Inner projections for two particles on a 3-sphere, with van der Waals repulsion

Two spin-½ fermions on the surface of a 3-sphere in ℝ⁴ have H = −½(∇₁² + ∇₂²) + V, with V = 30/r⁶ along the chord r, for unit radius. E is the lowest level of symmetry ³D°, whose states are functions of r times (x₁y₂ − x₂y₁)(z₁ + z₂) + (x₁z₂ − x₂z₁)(y₁ + y₂).

Bounds are rounded outwards (lower ones down, upper ones up). Gaps come from the printed numbers.

Write the state as f(r) times the free state with orbital momenta 1 and 2. On f, H = 11/2 + K + V, and means ⟨…⟩ have the weight r⁴(4 − r²)^(5/2) on [0, 2]. Here Krᵏ = ¼k(k + 10) rᵏ − k(k + 3) rᵏ⁻², so Kr = −4/r + (11/4)r and Kr² = −10 + 6r². Its levels are 0, 6, 14, … ⟨Krᵏ⟩ = 0 and ⟨r⟩ = μ = (8192/2079)/π ≈ 1.254254 give ⟨r⁻¹⟩ = (11/16)μ, ⟨r²⟩ = 5/3, ⟨r³⟩ = (24/13)μ, ⟨r⁴⟩ = 10/3, ⟨r⁵⟩ = (256/65)μ, ⟨r⁶⟩ = 15/2, ⟨r⁷⟩ = (2048/221)μ, ⟨r⁸⟩ = 55/3, ⟨r⁹⟩ = (98304/4199)μ and ⟨r¹⁰⟩ = 143/3.

Schwarz's inequality gives V ≥ |g⟩⟨g|/⟨g²/V⟩ for any g. Choosing g = (K − ε)f makes this weaker repulsion solvable: it lifts as many of K's levels above ε as the quadratic form G = ⟨fg⟩ + ⟨g²/V⟩ has negative directions. Try f = 1, with Kf = 0 and 1/V = r⁶/30:
⟨r⁶f²⟩ = ⟨r⁶⟩ = 15/2.
So G = (1/4)ε² − ε, negative from 0 to 4.000. Hence E − 11/2 ≥ 4.000.

At ε = 5.1, one level must be lifted:
f = 1 − 3.84r + 3.3r²
g = 15.36/r − 38.1 + 9.024r + 2.97r²
⟨fg⟩ ≈ ⟨15.36/r − 97.0824 + 206.016r − 157.4122r² + 18.3744r³ + 9.801r⁴⟩ ≈ −12.5779
⟨g²/V⟩ ≈ ⟨7.86432r⁴ − 39.0144r⁵ + 57.62758r⁶ − 19.87968r⁷ − 4.829381r⁸ + 1.786752r⁹ + 0.29403r¹⁰⟩ ≈ 12.5749.
G ≈ −0.0030 < 0, so E − 11/2 ≥ 5.1. Bazley's projection on 1, 2, 4, 8 and 16 of K's eigenfunctions gives 4.000, 4.960, 5.106, 5.12976 and 5.13029203.

Building f from the first n of 1, r, r², …, with Rayleigh–Ritz in r, r², r³, …, encloses E − 11/2. Gaps are relative to V's shift of this level, about 5.13.
n | lower | upper | gap | time
2 | 4.52 | 6.89 | 46% | 10 ms
3 | 5.100 | 5.199 | 1.9% | 10 ms
4 | 5.109 | 5.199 | 1.8% | 10 ms
6 | 5.1290 | 5.1372 | 0.16% | 20 ms
8 | 5.13011 | 5.13096 | 0.017% | 30 ms
12 | 5.130282 | 5.130310 | 0.00055% | 70 ms
16 | 5.1302924 | 5.1302935 | 2.1×10⁻⁵% | 0.14 s
24 | 5.1302926046 | 5.1302926065 | 3.7×10⁻⁸% | 0.26 s
So 10.6302926046 ≤ E ≤ 10.6302926065.